Delsarte–Yudin bounds for 42 axes on ℝP² with the flat-topped repulsion exp(−(r/0.8)³)

N = 42 undirected axes in ℝ³ act as classical particles. Two at an angle θ have the distance r = sin θ. The energy E sums exp(−(r/0.8)³) over all 861 pairs, and E₀ is its minimum. Particles may coincide.

Bounds, including those on the energy's second difference in N, are rounded outwards (lower ones down, upper ones up). Gaps and the slack on the trial come from the printed bounds.

Write exp(−(r/0.8)³) as f(t), with t = cos²θ. The zonal polynomials of ℝP² are P₁ = (3t − 1)/2, P₂ = (35t² − 30t + 3)/8, P₃ = (231t³ − 315t² + 105t − 5)/16, P₄ = (6435t⁴ − 12012t³ + 6930t² − 1260t + 35)/128, P₅ = (46189t⁵ − 109395t⁴ + 90090t³ − 30030t² + 3465t − 63)/256, … By the addition theorem, each structure factor S_k = 1 + (1/21) Σ_pairs P_k(t) is a sum of squares. For h = Σ c_k P_k,
E = 882 c₀ − 21 h(1) + Σ_pairs (f − h) + 21 Σ_(k≥1) c_k S_k,
so E₀ ≥ 882 c₀ − 21 h(1) if h ≤ f and c₁, c₂, … ≥ 0. Numerically f = 0.392 + 0.587 P₁ + 0.0922 P₂ − 0.0414 P₃ − 0.0209 P₄ − 0.00514 P₅ − 0.00151 P₆ + … The negative P₃ term rules out h = f.

Linear programs find h, and interval arithmetic proves h ≤ f. The dual optimum (uncertified) gives a particle w partners at each contact point t, and its first negative S_k shows the least degree worth trying next.
degree | t (w) with w ≥ 0.01 | f(t) | lower bound | next S_k ≤ −0.002 (k ≤ 30) | seconds
1 | 0.317 (41) | 0.332 | 285.9 | S₂ = −14 | 0.03
2 | 0.2 (35), 1 (6) | 0.247, 1 | 307.694737 | – | 0.03

The best of 300 descents puts the particles on 6 sites, to within r = 0.02: 6 sites holding 7. Pairs of sites lie at t = 1/5 (×15). Its S_k start 0, 0, 18, 0, 5.5, 14. Its verified energy gives 307.694737 ≤ E₀ ≤ 307.694738. Random positions average 337.85, so the correlation energy (the amount that the upper bound saves) is 30.16. Relative to the correlation energy, the gap is 72% at degree 1 and under 0.0001% at 2.

A short certificate is exactly
h = 0.37266 + 0.5435 P₁ + 0.0838 P₂,
with h ≤ f proved on 16 subintervals. It has h(1) = 0.99996 against f(1) = 1, so E₀ ≥ 307.68696. Its slack on the trial is 0.00778. From unrounded values, the S_k supply under 0.1% of that. The table shares out the rest, assigning the trial's pairs to the nearest local minimum of f − h.
t | P₁, P₂ | f | h | pairs | share of slack
0.2 | −0.2, −0.2 | 0.24720 | 0.24720 | 735 | 35.2%
1 | 1, 1 | 1.00000 | 0.99996 | 126 | 64.8%

The same h gives E₀ ≥ 0.18633N² − 0.49998N for every N.
N | lower | trial's sites × occupancy | upper
40 | 278.128 | 4×7 + 2×6 | 278.467
41 | 292.721 | 5×7 + 1×6 | 292.935
42 | 307.68696 | 6×7 | 307.694738
43 | 323.025 | 1×8 + 5×7 | 323.246
44 | 338.735 | 2×8 + 4×7 | 339.081
With the best bounds for 42, this puts E₀(43) − 2E₀(42) + E₀(41) between 0.35 and 0.80.

Must particles come close? If all pairs have r ≥ r₀, h ≤ f is only needed there, and degree 30 gives E ≥ 307.7726 for r₀ = 0.02. That exceeds the upper bound, so every ground state has a pair with r < 0.02.